Local-energy lower bounds in the singlet M = 0⁻ sector of charges −1, −1, +3/2 with masses 1, 1, ∞ in a plane

Particles 1, 2 and 3 have charges −1, −1, +3/2 and masses 1, 1, ∞, and move in a continuous plane, with 1/r potentials. The first two are identical, with spin ½. With ħ = 1,
H = p₁²/2 + p₂²/2 − 1.5/r₁ − 1.5/r₂ + 1/r₁₂,
where r₁ and r₂ are measured from particle 3.
The singlet M = 0⁻ sector has angular momentum 0, odd parity under reflection and symmetry in the positions of 1 and 2. It has no s orbitals, so its continuum starts at E∞ = −0.5, the 2p energy of the pair (1, 3). Bound the bottom E₁ of its spectrum from below without knowing any higher level, with gaps relative to the binding energy B = E∞ − E₁.

Bounds and the final range are rounded outwards (lower ends down, upper ends up). Gaps come from the printed numbers.

Barta's inequality. Every function of the sector is A times a function of r₁, r₂, r₁₂, with A = x₁y₂ − y₁x₂. Exchange symmetry forces a node on r₁ = r₂. Take φ = N exp(−S) with N = A(r₂² − r₁²), which needn't be normalizable. Writing ψ = φf gives ⟨H⟩ = ∫ |φ|² Σᵢ|∇ᵢf|²/(2mᵢ) + ⟨Hφ/φ⟩, so E₁ is at least the infimum of the local energy Hφ/φ = V + Σᵢ(ΔᵢS − |∇ᵢS|² + 2∇ᵢS·∇ᵢN/N)/(2mᵢ), as the kinetic energy annihilates N. The poles of the potential V cancel if S's slope in each distance is exactly that pair's reduced mass times its attraction, divided by ½ (in a plane) plus the order of N's zero where that pair meets, here 1 × 1.5/1.5 and −0.5 × 1/2.5. That gives S₀ = r₁ + r₂ − 0.2r₁₂ and, with θᵢ the angle at particle i,
Hφ/φ = −1.04 + 0.2 cos θ₁ + 0.2 cos θ₂ + 2/(r₁ + r₂),
whose last term is positive and vanishes far out. The rest is least on a straight line, since a stationary triangle would need all three cosines' coefficients to share a strict sign. With particle 1, 2 or 3 in the middle it is −1.04, −1.04 or −0.64, so E₁ ≥ −1.04. Dropping the repulsion gives −0.68, which is better. From above, 142 Hylleraas terms give E₁ ≤ −0.534640, which sets the scale B ≈ 0.03464.

Cubic corrections. Take S = S₀ + P/(ℓ² + r₁² + r₂²) with ℓ = 10, where the cubic P leaves those slopes unchanged wherever two particles meet. Hφ/φ is concave in P, so the best P solves a convex problem. Its terms were dropped one at a time, always the one least missed on a sample of triangles. The table admits them in the reverse order, and gives the best bound so far:
term added | E₁ ≥ | gap/B
(r₁³ + r₂³) | −0.935 | 12
(r₁ + r₂)(r₁r₂ − r₁₂²) | −0.722 | 5.4
r₁₂² | −0.69 | 4.5
r₁₂³ | −0.6287 | 2.7
[r₁r₂(r₁ + r₂ − r₁₂) + r₁₂(r₁² + r₂²)/2] | −0.626 | 2.6
(r₁² + r₂²) | −0.6258 | 2.6
With all the terms, ℓ = 2 gives −0.671, ℓ = 5 gives −0.645 and ℓ = 30 gives −0.649.

Certificates. Clearing denominators turns Hφ/φ − E into a polynomial of degree 12, and its Bernstein coefficients are checked to be nonnegative on boxes of size and shape that cover all triangles, however large. With P's coefficients rounded, which can cost a little,
P = −0.32(r₁³ + r₂³) − 0.079(r₁ + r₂)(r₁r₂ − r₁₂²) proves E₁ ≥ −0.723;
P = 0.936r₁₂² − 0.646(r₁³ + r₂³) − 0.0823r₁₂³ − 0.177(r₁ + r₂)(r₁r₂ − r₁₂²) proves E₁ ≥ −0.6291. On a few triangles, the local energy of S₀ compares as follows with that for the last P, whose three parts use the unrounded slopes:
r₁, r₂, r₁₂ | Hφ/φ for S₀ | S's three slopes | V | terms linear in S | quadratic term | Hφ/φ
3, 6, 3 | −0.818 | 0.850, 0.569, −0.111 | −0.417 | 0.394 | −0.566 | −0.589
3, 6, 6 | −0.593 | 0.868, 0.572, −0.0520 | −0.583 | 0.534 | −0.506 | −0.555
3, 15, 12 | −0.929 | 0.959, 0.226, −0.0103 | −0.517 | 0.486 | −0.493 | −0.524
3, 15, 18 | −0.529 | 1.03, 0.213, 0.00478 | −0.544 | 0.537 | −0.562 | −0.569
6, 9, 12 | −0.594 | 0.738, 0.421, 0.0333 | −0.333 | 0.183 | −0.392 | −0.542
6, 30, 30 | −0.768 | 1.03, 0.206, 0.00875 | −0.267 | 0.267 | −0.556 | −0.556

What holds the cubic bound down at ℓ = 10. The dual optimum (uncertified) is a distribution over the triangles where Hφ/φ is least, here with r₁ ≤ r₂. Each row merges nearby triangles and shows the heaviest:
weight | r₁, r₂, r₁₂
33% | infinitely large, as ≈ 0 : 1.00 : 1.00 (flat)
31% | 28, 101, 123
19% | 0.94, 5.98, 5.04 (flat)
17% | 5.1, 5.3, 10.4 (flat)
< 1% | all others

Higher degrees. Take S = S₀ + P/(ℓ² + r₁² + r₂²)ⁿ, with P of degree 2n + 1 and ℓ from a coarse scan:
n | coefficients | ℓ | E₁ ≥ | gap/B | seconds
1 | 6 | 10 | −0.6258 | 2.6 | 0.3
2 | 23 | 20 | −0.54232 | 0.22 | 2
3 | 55 | 10 | −0.535531 | 0.026 | 9
4 | 106 | 7 | −0.534846 | 0.0059 | 50
So −0.534846 ≤ E₁ ≤ −0.534640. The binding energy lies between 0.034640 and 0.034846.